Partition function of an Ising antiferromagnet on an antiprism over a 6-gon

Spins σ = ±1 on sites a to l have H = −ΣJσσ′ over 24 bonds.
J = −1: ac, ak, al, bc, bd, cd, ce, df, ef, eg, fg, fh, gh, gi, hi, hj, ij, jk, jl
J = −2: ab, bl, de, ik, kl
Bound ln Z at kT = 3.

Bounds are rounded outwards (lower ones down, upper ones up), and the gaps between them come from the printed numbers.

As a trial state, keep only the tree ab, bd, bl, ce, de, eg, fh, hi, hj, ik, kl. Correlations multiply along it, with t₁ = tanh(1/3) = 0.3215 and t₂ = tanh(2/3) = 0.5828, so the other bonds' J⟨σσ⟩ are: ac via bde, −t₁²t₂²; ak via bl, t₂³; al via b, −t₂²; bc via de, t₁²t₂; cd via e, −t₁t₂; df via blkih, −t₁³t₂³; ef via dblkih, t₁³t₂⁴; fg via hiklbde, −t₁⁴t₂⁴; gh via edblki, t₁³t₂⁴; gi via edblk, −t₁²t₂⁴; ij via h, −t₁²; jk via hi, t₁²t₂; jl via hik, −t₁²t₂². Gibbs–Bogoliubov adds (−t₁² − t₁t₂ − t₂² + 2t₁²t₂ + t₂³ − 2t₁²t₂² − t₁³t₂³ − t₁²t₂⁴ + 2t₁³t₂⁴ − t₁⁴t₂⁴)/T to 12 ln 2 + 5 ln cosh(2/3) + 6 ln cosh(1/3), so ln Z ≥ 9.551. Retuning the tree's correlations gives 9.576, with ce moving most, to −0.18.

If a random tree contains each bond with probability ρ, then H is the mean of tree models with couplings J/ρ, and convexity bounds ln Z from above. With the three trees
ak, bc, bl, cd, de, df, fg, gh, ik, jl, kl
ab, ac, al, de, eg, fh, gi, hi, ik, jk, kl
ab, bd, bl, ce, de, ef, gi, hj, ij, ik, kl
equally likely, ln Z ≤ 12 ln 2 + (22/3) ln cosh(1) + 3 ln cosh(2/3) + (2/3) ln cosh(1/2) ≤ 12.202. Weighting all spanning trees by Π|J| makes ρ = |J| times the effective resistance: it runs from about 0.34 on al to about 0.64 on ik. The unrounded values give 12.180.

Any n sites can hold Σρ ≤ n − 1, and within that limit the best ρ evens out |J|/ρ. Taking the densest part each time, and then contracting it, gives the bonds among a, b, k, l, with Σ|J| = 8 for three tree bonds; then the rest, with Σ|J| = 21 for eight tree bonds. So ln Z ≤ 12 ln 2 + 3 ln cosh(8/9) + 8 ln cosh(7/8) ≤ 12.111, whatever the signs.

Splitting Z by the relative signs of some spins merges them into one, which feels the sum of their fields. Each line bounds one branch's ln Z with its own best ρ, after any constant ΣJσσ′/T among the merged spins.
a = b: field −2c − d − k − 3l; −2/3 + 11 ln 2 + 2 ln cosh(1) + 8 ln cosh(7/8) ≤ 10.563
a = −b: field d − k + l; 2/3 + 11 ln 2 + 9 ln cosh(7/9) + ln cosh(2/3) ≤ 10.984
a = b = l: field −2c − d − j − 3k; −5/3 + 10 ln 2 + ln cosh(1) + 8 ln cosh(7/8) ≤ 8.4353
a = b = −l: field −2c − d + j + k; 1/3 + 10 ln 2 + 9 ln cosh(22/27) ≤ 9.9707
a = −b = l: field d − j − 3k; 1 + 10 ln 2 + ln cosh(1) + 2 ln cosh(5/6) + 5 ln cosh(4/5) + ln cosh(2/3) ≤ 10.6529
a = −b = −l: field d + j + k; 1/3 + 10 ln 2 + 8 ln cosh(3/4) + ln cosh(2/3) ≤ 9.5385
a = b = l = k: field −2c − d − 2i − 2j; −8/3 + 9 ln 2 + 8 ln cosh(7/8) ≤ 6.309
a = b = l = −k: field −2c − d + 2i; −2/3 + 9 ln 2 + 7 ln cosh(17/21) + ln cosh(2/3) ≤ 7.859
a = b = −l = k: field −2c − d − 2i; 2/3 + 9 ln 2 + 7 ln cosh(17/21) + ln cosh(2/3) ≤ 9.193
a = b = −l = −k: field −2c − d + 2i + 2j; 9 ln 2 + 8 ln cosh(7/8) ≤ 8.975
a = −b = l = k: field d − 2i − 2j; 9 ln 2 + 2 ln cosh(5/6) + 5 ln cosh(4/5) + ln cosh(2/3) ≤ 8.526
a = −b = l = −k: field d + 2i; 2 + 9 ln 2 + 6 ln cosh(13/18) + 2 ln cosh(2/3) ≤ 10.099
a = −b = −l = k: field d − 2i; 2/3 + 9 ln 2 + 6 ln cosh(13/18) + 2 ln cosh(2/3) ≤ 8.766
a = −b = −l = −k: field d + 2i + 2j; 9 ln 2 + 2 ln cosh(5/6) + 5 ln cosh(4/5) + ln cosh(2/3) ≤ 8.526
The table sums Z over these branches and those of further splits, giving each its own retuned tree for the lower bound. The spins are picked greedily for the upper bound, in an untimed search. Gaps are relative to ln Z − 12 ln 2, which by enumeration is 1.597.
spins merged | ln Z ≥ | ln Z ≤ | gap | time
ab | 9.628 | 11.489 | 117% | 0.2 s
abl | 9.661 | 11.317 | 104% | 0.3 s
ablk | 9.684 | 11.030 | 84% | 0.5 s
ablki | 9.696 | 10.946 | 78% | 0.8 s
ablkih | 9.777 | 10.646 | 54% | 1 s
ablkihf | 9.823 | 10.411 | 37% | 2 s
ablkihfe | 9.895 | 10.085 | 12% | 2 s

Of twelve rings of 3 bonds, all are frustrated; of twelve rings of 4 bonds, none is frustrated. Enumeration gives the levels −15 (×2), −13 (×54), −11 (×92), −9 (×158), … and ln Z = 9.915. Bethe's choice ρ = 1 gives 10.392, which the bounds already show to be too high. At other temperatures, without branching, ln Z is bounded as follows.
T | tree ≥ | exact | reweighted ≤
12 | 8.40 | 8.44 | 8.59
6 | 8.65 | 8.78 | 9.35
3/2 | 12.62 | 13.34 | 20.35
3/4 | 21.06 | 21.83 | 39.37